A waveguide of width 4 with two bulges

x | 0 | 6 | 10 | 12 | 13 | 19 | 23 | 29
ceiling | 4 | 5 | 4 | 3 | 3 | 4 | 5 | 4
floor | 0 | −1 | 0 | 1 | 0 | −1 | 0 | 0

Two hard walls run straight between these heights, and level beyond them. Bound the eigenvalues λₙ of −∇² below the continuum.

Bounds are rounded outwards (lower ones down, upper ones up), and all levels with the potential V are rounded down. Gaps and percentages come from the printed numbers.

The continuum's edge is π²/16 = 0.6168503. A cross-section of width w costs at least V = π²/w², so the lowest level of −f″ + Vf is a lower bound. Trial states f(x) times the local transverse ground state instead see W = V + (π²(a² + ab + b²)/3 + (a − b)²/4)/w², where a and b are the floor's and ceiling's slopes. So every level of −f″ + Wf is an upper bound (Born–Huang).

x | w | a, b | Ww²
0 to 6 | 4 to 6 | −1/6, 1/6 | 109π²/108 + 1/36 = 9.989
6 to 10 | 6 to 4 | 1/4, −1/4 | 49π²/48 + 1/16 = 10.14
10 to 12 | 4 to 2 | 1/2, −1/2 | 13π²/12 + 1/4 = 10.94
12 to 13 | 2 to 3 | −1, 0 | 4π²/3 + 1/4 = 13.41
13 to 19 | 3 to 5 | −1/6, 1/6 | 109π²/108 + 1/36 = 9.989
19 to 23 | 5 | 1/4, 1/4 | 17π²/16 = 10.49
23 to 29 | 5 to 4 | 0, −1/6 | 109π²/108 + 1/144 = 9.968

At the energy edge − κ², the solution that decays on the left starts with f′/f = κ. By Sturm, a level lies lower exactly if f has a node or ends with f′/f < −κ. In unit steps, integrate with each step's least V at κ = 0.48, and with its largest W at κ = 0.4. The integration carries unrounded values.

to x | w there | least V | f′/f | largest W | f′/f
1 | 13/3 | 0.526 | 0.420 | 0.624 | 0.405
2 | 14/3 | 0.453 | 0.344 | 0.532 | 0.343
3 | 5 | 0.395 | 0.262 | 0.459 | 0.257
4 | 16/3 | 0.347 | 0.176 | 0.400 | 0.157
5 | 17/3 | 0.307 | 0.080 | 0.351 | 0.041
6 | 6 | 0.274 | −0.034 | 0.311 | −0.108
7 | 11/2 | 0.274 | −0.156 | 0.335 | −0.264
8 | 5 | 0.326 | −0.259 | 0.406 | −0.433
9 | 9/2 | 0.395 | −0.337 | 0.501 | −0.680
10 | 4 | 0.487 | −0.356 | 0.634 | −1.437
11 | 3 | 0.617 | −0.212 | 1.216 | node
12 | 2 | 1.097 | 0.444 | 2.736 | –
13 | 3 | 1.097 | 0.751 | 3.352 | –
14 | 10/3 | 0.888 | 0.719 | 1.110 | –
15 | 11/3 | 0.734 | 0.626 | 0.899 | –
16 | 4 | 0.617 | 0.531 | 0.743 | –
17 | 13/3 | 0.526 | 0.441 | 0.624 | –
18 | 14/3 | 0.453 | 0.353 | 0.532 | –
19 | 5 | 0.395 | 0.268 | 0.459 | –
20 | 5 | 0.395 | 0.218 | 0.419 | –
21 | 5 | 0.395 | 0.186 | 0.419 | –
22 | 5 | 0.395 | 0.164 | 0.419 | –
23 | 5 | 0.395 | 0.148 | 0.419 | –
24 | 29/6 | 0.395 | 0.136 | 0.427 | –
25 | 14/3 | 0.422 | 0.151 | 0.458 | –
26 | 9/2 | 0.453 | 0.189 | 0.492 | –
27 | 13/3 | 0.487 | 0.242 | 0.531 | –
28 | 25/6 | 0.526 | 0.305 | 0.574 | –
29 | 4 | 0.568 | 0.370 | 0.623 | –

The first ends above −0.48 with no node, so no level is below 0.3864. The second has a node, so λ₁ ≤ 0.4569. These and finer steps give these levels, where with V only the first is a bound:

step | levels with V | with W
1 | 0.3914, 0.4514, 0.5801, 0.5932 | 0.4547, 0.4873, 0.616558
1/4 | 0.4098, 0.4582, 0.5934, 0.61202 | 0.4306, 0.4787, 0.60812
1/32 | 0.4157, 0.4603, 0.5972, 0.61554 | 0.4242, 0.4763, 0.6048

Cutting off a lead 1.5 widths down with a Robin wall of coefficient κ leaves a tail that costs at least its threshold minus κ². So λₙ is at least the smaller of that and the cut region's n-th level, which finite elements bound by Lehmann–Goerisch. The same functions, with tails that decay at the rate κ, give upper bounds. Binding is the edge minus the upper bound.

n | κ | lower | upper | binding/edge | gap/binding
1 | 0.4411 | 0.422219 | 0.422220 | 31.6% | 0.00051%
2 | 0.38 | 0.472379 | 0.472381 | 23.4% | 0.0014%
3 | 0.1217 | 0.602015 | 0.602018 | 2.40% | 0.020%

Neumann cuts at x = 0 and 29 leave level 4 at or above 0.6180, so exactly three levels lie below the edge. Of the binding energies of the first three, in steps of 1/32, V gives 103%, 108% and 132%, and W gives 99%, 97% and 81%. The stepped V also has one spurious level.